Grand potential of free fermions on a three-dimensional net with coordination 3 and 4 at T = 1/4

The infinite net has sites A to E in each cell (r₁,r₂,r₃). The bonds are A–C(0,1,0), A–D, A–D(0,0,−1), B–C, B–D(1,0,0), B–E, B–E(0,0,−1), C–D, C–E(0,−1,0) and their translates, where a bare letter means cell 0. Spinless fermions hop with the one-particle matrix h, whose elements are −1 on every bond, with site energies −1 on A, C, E and 1 on B, D measured from the chemical potential. With Boltzmann's constant 1, bound W = −1/10 − T ln 2 − Ω, where Ω is the grand potential per site.

Bounds are rounded outwards (lower ones down, upper ones up), and the gaps between them come from the printed numbers.

Over h's eigenvalues ε, Ω = ⟨ε⟩/2 − T⟨ln 2cosh(ε/2T)⟩. So W is the mean of g(x) = (1/4) ln cosh(2√x) over the spectrum of x = h². As a sum of T ln(1 + x/ν²) over Matsubara frequencies ν, g has derivatives of alternating sign. The largest absolute row sum of h is 5, so x ≤ 25.

Summing the squares in a row of hᵏ gives the diagonal of h²ᵏ.
At A and E, h²: 4×1² = 4; h⁴: 4² + 2² + 9×1² = 29; h⁶: 9² + 2×7² + 6² + 3² + 2×2² + 28×1² = 260; h⁸: 29² + 20² + 15² + 3×12² + 3×11² + 2×10² + 4² + 26×2² + 24×1² = 2605.
At B and D, h²: 5×1² = 5; h⁴: 5² + 2² + 10×1² = 39; h⁶: 10² + 8² + 3×7² + 3×2² + 30×1² = 353; h⁸: 39² + 20² + 13² + 6×12² + 3×11² + 3×4² + 21×2² + 28×1² = 3477.
At C, h²: 5×1² = 5; h⁴: 5² + 2×2² + 10×1² = 43; h⁶: 3×9² + 2×8² + 2×2² + 32×1² = 411; h⁸: 43² + 2×20² + 6×12² + 4×11² + 4×4² + 26×2² + 26×1² = 4191.

For k = 0, 1, …, the moments mₖ = ⟨xᵏ⟩ begin 1, 23/5, 179/5, 1637/5, 3271, 173893/5, 1941401/5, 4510659. The means of (25 − x)xᵏ begin 102/5, 396/5, 2838/5, 4914, 234982/5, 2405924/5.

A Gauss, Radau or Lobatto rule replaces the spectrum by a few weighted nodes with the same moments up to order K, fixing none, one or both ends of x's range as nodes. The others are the roots of a polynomial that is orthogonal under the weight which vanishes at those ends. The rule integrates a Hermite interpolant of g, whose remainder has one sign, so rules with a node at 0 give lower bounds and the others upper bounds.
K = 1: Lobatto gives (102/125) g(0) + (23/125) g(25), so W ≥ 0.428.
   Gauss gives g(23/5), so W ≤ 0.900.
K = 2: Radau gives (366/895) g(0) + (529/895) g(179/23), so W ≥ 0.722.
   Radau gives 0.9660 g(66/17) + (61/1795) g(25) ≈ 0.7844 + 0.0791, so W ≤ 0.864.
K = 3: Lobatto gives (402/1075) g(0) + 0.6197 g(43/6) + (17/2675) g(25) ≈ 0 + 0.7221 + 0.0148, so W ≥ 0.736.
   Gauss, from the roots of 61x² − 678x + 935, gives 0.6214 g(1.613) + 0.3786 g(9.502) ≈ 0.288 + 0.518, so W ≤ 0.806.
K = 4: Radau, from the roots of 935x² − 13857x + 41296, gives 0.26702 g(0) + 0.49333 g(4.132) + 0.23965 g(10.69) ≈ 0 + 0.416 + 0.350, so W ≥ 0.766.
   Radau, from the roots of 3685x² − 38397x + 46541, gives 0.5828 g(1.400) + 0.41586 g(9.0195) + 0.001322 g(25) ≈ 0.2451 + 0.5524 + 0.0031, so W ≤ 0.801.
K = 5: Lobatto, from the roots of 139623x² − 1943601x + 5266168, gives 0.2487 g(0) + 0.4724 g(3.685) + 0.27856 g(10.235) + 0.0003241 g(25) ≈ 0 + 0.3716 + 0.3973 + 0.0008, so W ≥ 0.769.
   Gauss, from the roots of 27567x³ − 524689x² + 2508384x − 1780136, gives 0.4557 g(0.8561) + 0.4098 g(6.411) + 0.1345 g(11.77) ≈ 0.135 + 0.448 + 0.207, so W ≤ 0.790.

Gaps are relative to the last row's midpoint, W ≈ 0.782, and some odd K are skipped.
K | W ≥ | W ≤ | gap/W
6 | 0.777 | 0.789 | 1.5%
7 | 0.7781 | 0.7846 | 0.83%
8 | 0.7800 | 0.7841 | 0.52%
10 | 0.7810 | 0.7825 | 0.19%
12 | 0.78138 | 0.78194 | 0.072%
14 | 0.78153 | 0.78176 | 0.029%
These rules and 14 exact moments took 0.8 s. The high-temperature series begins 23/10 − 179/15 + 26192/225 − 444856/315 ≈ −1305, with growing terms. At K = 8, knowing only x ≤ 50 gives W ≤ 0.7843, and having no ceiling W ≤ 0.7846, which multiply the gap by 1.0 and 1.1.

Now reverse the hopping's sign on the bonds A–C(0,1,0) and B–E and their translates.
At A and E, h²: 4×1² = 4; h⁴: 4² + 2² + 9×1² = 29; h⁶: 9² + 2×7² + 6² + 3² + 2² + 28×1² = 256.
At B and D, h²: 5×1² = 5; h⁴: 5² + 2² + 10×1² = 39; h⁶: 10² + 8² + 3×7² + 2² + 30×1² = 345.
At C, h²: 5×1² = 5; h⁴: 5² + 2×2² + 10×1² = 43; h⁶: 3×9² + 2×8² + 2×2² + 32×1² = 411.
The moments become 1, 23/5, 179/5, 1613/5, 15491/5, 154373/5, …, first differing at m₃. With the same K for both models, it takes K = 13 to prove that this lowers Ω, by W ≥ 0.78186 against the old bound, W ≤ 0.78178.